Weighted clusters for the spin-1/2 Heisenberg model in a field on a modulated body-centred cubic lattice, J = (0.3, 1, 1, 0.4), h = 1

Spins 1/2 sit on an infinite body-centred cubic lattice with a periodic pattern of couplings. Its 3D cell has four sites (A1, A2, B, C), and B(−1,0,0) is B shifted by (−1,0,0) cells. Each cell's 16 bonds form four symmetry classes:
class 1, J₁ = 0.3: A1–B, A1–B(−1,0,0), A2–B(0,0,1), A2–B(−1,0,1) (making one-dimensional strands)
class 2, J₂ = 1: A1–A2, A1–A2(−1,0,0), A1–A2(0,1,0), A1–A2(−1,1,0) (making sheets)
class 3, J₃ = 1: B–C, B–C(1,0,0), B–C(0,1,0), B–C(1,1,0) (making sheets)
class 4, J₄ = 0.4: A1–C(0,1,1), A1–C(−1,1,1), A2–C, A2–C(1,0,0) (making one-dimensional strands)
H = Σ J Sᵢ·Sⱼ − h Σ Sᶻᵢ counts each bond once, with h = 1 and ħ = 1. Bound the ground-state energy per site, e.

Bounds are rounded outwards (lower ones down, upper ones up), and the levels in the term-by-term sum down. Unless stated otherwise, gaps and percentages come from the printed numbers.

Let c₁, c₂, c₃, c₄ be the means of ⟨S·S⟩ over each class and m(A), m(B), m(C) those of ⟨Sᶻ⟩ over each letter's sites. Then e = 0.3 c₁ + c₂ + c₃ + 0.4 c₄ − 0.5 m(A) − 0.25 m(B) − 0.25 m(C). Let each bond take the field (5/27)|J| from an A site, (5/26)|J| from a B site and (5/28)|J| from a C site. One bond splits by its total Sᶻ, with levels −0.075 ± √(0.15² + (1/936)²), 43/2340, 77/585 in class 1; −0.75, 0.25, 7/108, 47/108 in class 2; −0.25 ± √(0.5² + (5/728)²), 47/728, 317/728 in class 3; −0.1 ± √(0.2² + (1/756)²), 103/3780, 653/3780 in class 4. Term by term, e ≥ −0.2251 − 0.75 − 0.7501 − 0.3001 = −2.0253.

Any state bounds e from above. These repeat a unit along the given cell vectors, perhaps with commuting or disjoint gates on top, so that interval arithmetic can evaluate them on the infinite lattice.
optimized unit | repeated by | e ≤
eight unentangled spins | (1,0,0) (1,−1,−2) (0,1,0) | −0.7214
eight spins with 32 commuting gates exp(−iθSᶻSᶻ), one a bond, in local axes | (1,0,0) (1,−1,−2) (0,1,0) | −0.8276
two 12-site clusters | (2,−1,0) (1,1,0) (1,−1,−2) | −0.7865
one 16-site cluster joined by four 4-site gates | (1,1,0) (1,−1,0) (1,−1,−2) | −0.8308

For Anderson's cluster bound, spread one cell's total couplings, 1.2 for c₁, 4 for c₂, 4 for c₃, 1.6 for c₄, −2 for m(A), −1 for m(B) and −1 for m(C), over the matching terms in a cluster, to make an operator W. Averaged over its symmetry copies, ⟨W⟩ = 4e in the ground state, so e ≥ λ/4 for its lowest eigenvalue λ. The weights can be tuned, and other terms added with weights that cancel over equivalent places, since neither changes that average. These are six of 50 clusters tried with tuned weights, each the best trade-off of bound and simplicity in its size range, except V, picked as a weaker contrast:
I, a square with two of its 20 neighbours: A1, A2, A1(1,0,0), B, C, C(1,0,0)
II, a square with three of its 20 neighbours and one further site: A1, A2, A1(1,0,0), B, A2(0,1,0), C, C(1,0,0), B(0,−1,0)
III, a class-4 bond with eight of its 14 neighbours: A1, C(0,1,1), A1(1,0,0), C(−1,1,1), A2, A2(0,1,0), B(−1,0,1), B(−1,1,1), A2(−1,0,0), A2(−1,1,0)
IV, a class-4 bond with ten of its 14 neighbours: A1, C(0,1,1), A1(1,0,0), C(−1,1,1), A2, A2(0,1,0), B(−1,0,1), B(−1,1,1), A2(−1,0,0), A2(−1,1,0), B(0,0,1), B(0,1,1)
V, a square with eight of its 22 neighbours: A1, B, A1(1,0,0), C(0,1,1), A2, A2(0,1,0), A2(0,0,−1), A2(1,0,−1), B(0,0,1), B(−1,0,1), B(0,1,1), B(−1,1,1)
VI, a class-4 bond with eleven of its 14 neighbours and one further site: A1, C(0,1,1), A1(1,0,0), B, C(−1,1,1), A2, A2(0,1,0), B(−1,0,1), B(−1,1,1), A2(−1,0,0), A2(−1,1,0), B(0,0,1), B(0,1,1), C(1,1,1)

The table has certified lower bounds on e, with the number of free weights in brackets. The gap is from a row's best bound to the best trial state's energy, relative to that energy's magnitude, 0.8308.
cluster | sites | bonds by class | equal weights | tuned weights | added pair terms | added three-site terms | gap | seconds
I | 6 | 2+2+2+2 | −1.2206 | −1.1340 (1) | none free | none free | 36% | 0.2
II | 8 | 2+4+4+2 | −1.1051 | −1.0854 (5) | −1.0842 (13) | −1.0839 (31) | 30% | 0.6
III | 10 | 4+6+4+3 | −1.0816 | −0.9975 (10) | −0.9950 (32) | −0.9921 (130) | 19% | 6
IV | 12 | 6+6+6+3 | −1.0207 | −0.9503 (13) | −0.9415 (47) | not run | 13% | 3
V | 12 | 8+4+4+2 | −1.0661 | −1.0029 (5) | −1.0023 (13) | −1.0017 (30) | 21% | 2
VI | 14 | 8+6+8+4 | −1.0560 | −0.9321 (19) | −0.9205 (77) | not run | 11% | 24
On VI, tuned weights close 55% of the gap from −1.0560 and added pair terms 5.2%. The 10 sites of III beat the 12 of V by 0.0096.

Number the sites of III from 1 to 10. Each row's terms share its weight evenly.
for | terms | equal weight | mean in a ground state of that W | tuned weight
c₁ | 5–7, 6–8 | 0.6 | −0.240 | 0.61
c₁ | 7–9, 8–10 | 0.6 | −0.250 | 0.59
c₂ | 1–5, 1–6 | 4/3 | −0.335 | 1.98
c₂ | 1–9, 1–10 | 4/3 | −0.359 | 1.96
c₂ | 3–5, 3–6 | 4/3 | −0.460 | 0.06
c₃ | 2–7, 2–8 | 2 | −0.430 | 2.1
c₃ | 4–7, 4–8 | 2 | −0.451 | 1.9
c₄ | 1–2 | 8/15 | −0.243 | 0.76
c₄ | 1–4 | 8/15 | −0.237 | 0.71
c₄ | 2–3 | 8/15 | −0.246 | 0.13
m(A) | 1 | −1/3 | −0.241 | −1.2
m(A) | 3 | −1/3 | −0.195 | −0.02
m(A) | 5, 6 | −2/3 | 0.284 | −0.41
m(A) | 9, 10 | −2/3 | 0.401 | −0.37
m(B) | 7, 8 | −1 | −0.169 | −1
m(C) | 2 | −0.5 | 0.204 | −0.53
m(C) | 4 | −0.5 | 0.201 | −0.47
Equal weights let m(A) be −0.241 on site 1 but 0.401 on the equivalent site 9. Tuning gives these two terms the weights −1.2 and −0.19, and both means become 0.081 in a mixture of the tuned W's lowest states. For total Sᶻ = −1, 0, 1, 2, 3, W's lowest levels are −3.9476, −3.9896, −3.9901, −3.9231, −3.2416, and no other sector goes below the least of them. With these rounded weights, interval Cholesky factorization proves W ≥ −3.9902, so e ≥ −0.9976. The table's −0.9975 comes from a separate certificate, with the weights tuned to seven decimals.

That optimum still tells apart operators that the lattice makes equivalent. Added terms equalize the sets (a) and (b) in turn, each the best of up to four tried, using three of the 22 further free weights.
set | added terms | mean just before its turn | weight
(a) | SˣSˣ + SʸSʸ on 1–3 | 0.192 | −0.236
(a) | SˣSˣ + SʸSʸ on 5–9, 6–10 | 0.240 | 0.236
(b) | Sᶻ₁Sᶻ₅, Sᶻ₁Sᶻ₆ | −0.087 | −0.182
(b) | Sᶻ₁Sᶻ₉, Sᶻ₁Sᶻ₁₀ | −0.087 | 0.008
(b) | Sᶻ₃Sᶻ₅, Sᶻ₃Sᶻ₆ | −0.079 | 0.174
The 17 earlier weights are now 0.6, 0.6, 2.068, 2.002, −0.07, 2.076, 1.924, 0.766, 0.73, 0.104, −1.228, −0.029, −0.37, −0.373, −1, −0.525, −0.475. With this rounding, W ≥ −3.9802, so e ≥ −0.9951, a gain of 0.0025. With unrounded weights, the two steps bring 92% and 8% of the gain. The table's −0.9950 comes from a separate certificate, with all 32 free weights tuned to seven decimals.

The best lower bound is the table's entry for VI with added pair terms, whose certificate isn't printed. So −0.9205 ≤ e ≤ −0.8308, which is 0.1094 to 0.1991 below the unentangled state's −0.7214. Diagonalizing 16 sites with periods (2,0,0) (1,1,−1) (0,1,1) gives an uncertified −0.7528, which the upper bound rules out for the infinite lattice.
uncertified mean | optimum of cluster VI | best trial state | difference × coefficient in e
c₁ | −0.2909 | −0.2042 | 0.0260
c₂ | −0.3324 | −0.3045 | 0.0279
c₃ | −0.3502 | −0.3045 | 0.0457
c₄ | −0.2400 | −0.2088 | 0.0125
m(A) | 0.0583 | 0.0771 | −0.0094
m(B) | 0.0609 | 0.0948 | −0.0085
m(C) | 0.0409 | 0.0592 | −0.0046
The last column adds up to 0.0896, which differs from cluster VI's gap of 0.0897 owing to rounding.

Retuning cluster IV, without added terms, at other values of h gives these bounds, beside some of its uncertified means:
h | e ≥ | m(A) | m(B) | m(C)
0.25 | −0.9265 | 0.004 | −0.02 | 0.02
0.5 | −0.9284 | 0.02 | −0.004 | 0.03
0.75 | −0.9355 | 0.04 | 0.06 | 0.03
1.25 | −0.9694 | 0.08 | 0.11 | 0.05
1.5 | −0.9896 | 0.09 | 0.11 | 0.06
2 | −1.0510 | 0.16 | 0.22 | 0.08
Used as a trial state at another h, the original ground state has energy e + (−0.5 m(A) − 0.25 m(B) − 0.25 m(C))(h − 1), which can't be below that row's bound. Since e ≤ −0.8308, h = 2 gives 0.5 m(A) + 0.25 m(B) + 0.25 m(C) ≤ (−1.0510 + 0.8308)/(−1) ≤ 0.221 and h = 0.25 gives 0.5 m(A) + 0.25 m(B) + 0.25 m(C) ≥ (−0.9265 + 0.8308)/0.75 ≥ −0.128.